Frustrating spins 3/2 on a pair of butterflies sharing a body site

All 7 sites have spin s = 3/2. H = Σ J Sᵢ·Sⱼ over 10 bonds:
J = 3 on 1–2, 2–3
J = 2 on 2–4, 2–5, 2–6, 2–7
J = x on 1–4, 1–5, 3–6, 3–7
As x rises from 0, bound the first point x* at which the ground state's total spin changes.

Bounds are rounded outwards (lower ones down, upper ones up), and the intercepts and slopes of the states' lines are rounded up. Percentages come from the printed bounds.

Write H = A + xB. For x ≤ 0, Lieb–Mattis applies to the sublattices {1,3…7} and {2}, of spins 6×3/2 = 9 and 3/2, so S = 15/2. Let E be the lowest energy with S = 15/2, and F that of the other 10 sectors. Certified diagonalization (0.1 s) gives, at x = 0:
S | multiplets | energy ≥ | slope ⟨B⟩ ≤
7/2 | 400 | −23.521 | 2.977
9/2 | 315 | −26.384 | 4.473
11/2 | 210 | −29.280 | 5.972
13/2 | 119 | −32.198 | 7.472
15/2 | 56 | −35.132 | 8.972
17/2 | 21 | −15.367 | 8.958
19/2 | 6 | 6.830 | 8.964
21/2 | 1 | 31.499 | 9.001
The 3 sectors left out have energy ≥ −20.712.

Split B into solvable pieces, with S(…) summing spins:
  S₁·S(4,5) ≥ −(3/2)×(3 + 1) = −6; likewise S₃·S(6,7)
So B ≥ −2×6 = −12. By Weyl, F ≥ −32.198 − 12x while E's state at x = 0 gives E ≤ −35.131 + 8.972x, so x* ≥ 2.933/20.972 ≥ 0.139.

E and F are concave, so they lie above their chords and below their states' lines ⟨A⟩ + x⟨B⟩. The spin holds while one of E's lines is under F's chords, and has changed once one of F's lines is under E's chords. A coarse scan first finds the spin changed at x = 1, so start there.
x = 1: E ≥ −26.168 with line −35.122 + 8.955x, and F ≥ −27.348 (S = 11/2) with line −27.398 + 0.052x.
  −35.122 + 8.955x minus F's chord is −2.924 at 0 and 1.181 at 1, so x* ≥ 1×2.924/4.105 ≥ 0.71.
  −27.398 + 0.052x minus E's chord is 7.734 at 0 and −1.178 at 1, so x* ≤ 1×7.734/8.912 ≤ 0.87.
x = 0.8: E ≥ −27.959 with line −35.126 + 8.96x, and F ≥ −27.681 (S = 13/2) with line −31.467 + 4.733x.
  [0, 0.8] is safe: at worst, at 0.8, −27.958 < −27.681.
  −35.122 + 8.955x minus F's chord is −0.277 at 0.8 and 1.181 at 1, so x* ≥ 0.8 + 0.2×0.277/1.458 ≥ 0.837.
  −31.467 + 4.733x minus E's chord is 0.2784 at 0.8 and −0.566 at 1, so x* ≤ 0.8 + 0.2×0.2784/0.8444 ≤ 0.866.
x = 0.88: E ≥ −27.2424 with line −35.1248 + 8.9574x, and F ≥ −27.3577 (S = 11/2) with line −27.4685 + 0.126x.
  −35.1248 + 8.9574x minus F's chord is −0.27788 at 0.8 and 0.115412 at 0.88, so x* ≥ 0.8 + 0.08×0.27788/0.393292 ≥ 0.8565.
x = 0.86: E ≥ −27.4215 with line −35.1251 + 8.9579x, and F ≥ −27.3992 (S = 13/2) with line −31.1925 + 4.4109x.
  [0.8, 0.86] is safe: at worst, at 0.86, −27.421 < −27.400.
  −35.1248 + 8.9574x minus F's chord is −0.022236 at 0.86 and 0.115412 at 0.88, so x* ≥ 0.86 + 0.02×0.022236/0.137648 ≥ 0.8632.
  −31.1925 + 4.4109x minus E's chord is 0.022374 at 0.86 and −0.068508 at 0.88, so x* ≤ 0.86 + 0.02×0.022374/0.090882 ≤ 0.8650.

So 0.8632 ≤ x* ≤ 0.8650. The width is 0.21% of the lower end, and Weyl's bound reached 16% of that end. Classical spins start to cant near 0.857. Further diagonalization finds a ground state with S = 13/2 at x = 0.867; S = 11/2 at x = 1; S = 5/2 at x = 2; S = 3/2 at x = 3, 4, 6, 10 and 20.